The vertical singlet–triplet gap of 1,3-dimethylimidazolium, by partitioning

1,3-Dimethylimidazolium, C₅H₉N₂⁺, has the SMILES Cn1cc[n+](C)c1, whose order numbers its heavy atoms. Its heavy atoms are held planar, with these (x, y, z) in Å and their images under x → −x and y → −y: C1 (0, −2.48, −0.46), N2 (0, −1.09, 0.01), C3 (0, −0.68, 1.33), C7 (0, 0, −0.77), H on C1 (−0.89, −2.99, −0.09), H on C1 (0, −2.49, −1.55). The other hydrogens lie on the outer bisectors, with C–H = 1.09 Å. π means odd in x. Ĥ is the Coulomb Hamiltonian of 8 of its 10 valence π electrons (44 electrons in all are frozen) in 8 orbitals: π₂² π₃² π₄² π₅² of Hartree–Fock (RHF) in cc-pVDZ, and the 4 virtual π combinations closest to the STO-3G space. Its rounded integrals define a finite-basis problem, not the continuum one. Energies are in mEh, with totals counted from E(RHF) = −303.294 Eh. The Fock levels are π₂ −785 (32% on H), π₃ −715 (36% on H), π₄ −595 (33% each on N2 and N5), π₅ −523 (35% each on C3 and C4), π₆ 48 (53% on C7), π₇ 118 (44% each on C3 and C4), π₈ 472 and π₉ 472. Percentages are uncertified weights of orbitals on atoms (all H together) and, below, of vectors in excitations i → a of the RHF determinant (only the largest are listed). The active orbitals are then relaxed to minimize the mean energy of the two states below (CASSCF), and keep their names.

Bound G = E(triplet) − E(singlet) between the lowest states of each spin in these orbitals (labels in C₂v), from growing sets of perturbatively selected configurations. Bounds are rounded outwards. Widths are taken from the printed bounds; other table entries, intermediate steps and diagnostics use unrounded values.

As an exception, the bounds on G come from the printed bounds on the two energies. The Ritz bound U is rounded up.

Each set starts from the heaviest configuration in its spin's lowest state, as found by an untimed diagonalization. The kept configurations give a Ritz bound U, with residual r. Replacing Ĥ's block among the others by anything smaller gives a lower bound, as a small Schur complement. Two choices are a flat floor q, and a scaled diagonal U + κ(D − U), with D each configuration's mean energy. The best q and κ are found from that whole block, and proved by Cholesky factorizations. For small r, the scaled bound is usually about U − e₂/κ, where e₂ = Σr²/(D − U) is the second-order correction.

The singlet (900 ¹A₁ states) starts from RHF's occupations. Its largest second-order terms are 13.8 (π₅² → π₇²), 7.27 (π₄ π₅ → π₆ π₇) and 6.65 (π₄² → π₆²). With a residual norm of 233.95 and q = 258, the flat bound is 129.67 − √(128.33² + 233.95²) ≈ −137.2.
kept | ms | U | ‖r‖ | q | flat bound | e₂ | κ | scaled bound | state that limits κ
1 | 240 | 1.4 | 234 | 258 | −137.2 | 52.5 | 0.49 | −87.5 | 35% π₅ → π₆
5 | 240 | −22.8 | 191 | 299 | −111.8 | 24.5 | 0.59 | −62.4 | 32% π₄ → π₇
20 | 230 | −40.5 | 130 | 321 | −91.5 | 9.45 | 0.65 | −55.6 | 25% π₃ π₅ → π₇ π₉
67 | 230 | −49.1 | 51.3 | 602 | −53.8 | 1.09 | 0.68 | −50.9 | 14% π₃² π₅ → π₇ π₈ π₉
175 | 250 | −50.06 | 22.4 | 795 | −50.70 | 0.196 | 0.69 | −50.36 | 15% π₃² π₅ → π₇ π₈ π₉
405 | 470 | −50.250 | 7.67 | 1417 | −50.294 | 0.0200 | 0.75 | −50.280 | 11% π₂ π₃ π₅ → π₇ π₉²
With 175 kept, the scaled bound is 0.089 under the uncertified −50.271, and the flat one 0.43. Plain U − e₂ is no bound: with 5 kept it gives −47.3, above that −50.271.

The triplet (1184 ³B₂ states) starts from π₅ → π₇. Its largest second-order terms are 7.14 (π₃ → π₇), 6.91 (π₄² π₅ → π₆² π₇) and 3.83 (π₂ π₃ π₅ → π₇ π₈ π₉). With a residual norm of 203.04 and q = 227, the flat bound is 207.45 − √(19.55² + 203.04²) ≈ 3.4.
kept | ms | U | ‖r‖ | q | flat bound | e₂ | κ | scaled bound | state that limits κ
1 | 540 | 188.0 | 203 | 227 | 3.4 | 39.3 | 0.20 | 72.0 | 81% π₄ → π₆
7 | 560 | 169.8 | 179 | 233 | 19.7 | 21.6 | 0.29 | 106.2 | 77% π₄ → π₆
29 | 640 | 159.4 | 155 | 236 | −42.6 | 14.3 | 0.33 | 111.4 | 76% π₄ → π₆
85 | 610 | 147.4 | 58.1 | 509 | 137.0 | 1.84 | 0.59 | 144.1 | 31% π₃ → π₉
223 | 570 | 145.73 | 29.5 | 774 | 144.12 | 0.371 | 0.66 | 145.12 | 24% π₃ π₄ → π₆ π₈
535 | 1100 | 145.370 | 8.76 | 926 | 145.261 | 0.0303 | 0.70 | 145.323 | 11% π₂ π₃ → π₉²
With 223 kept, the scaled bound is 0.22 under the uncertified 145.338, and the flat one 1.2. Plain U − e₂ is no bound: with 1 kept it gives 148.7, above that 145.338. Ignoring the signs outside the kept 223, as Gershgorin's discs do, would cut κ from 0.66 to 0.10.

Factorizations show that no other symmetry of either spin in this space falls below its bound. Row by row, with the better lower bound, G lies in [70.6, 275.5], [129.0, 232.2], [151.9, 215.0], [193.2, 198.3], [195.18, 196.09] and [195.573, 195.650]. The last is [5.3218, 5.3240] eV, with a width of 0.039% of the uncertified |G| = 195.6 mEh. In this space the singlet is lower, as row 1 is the first to show.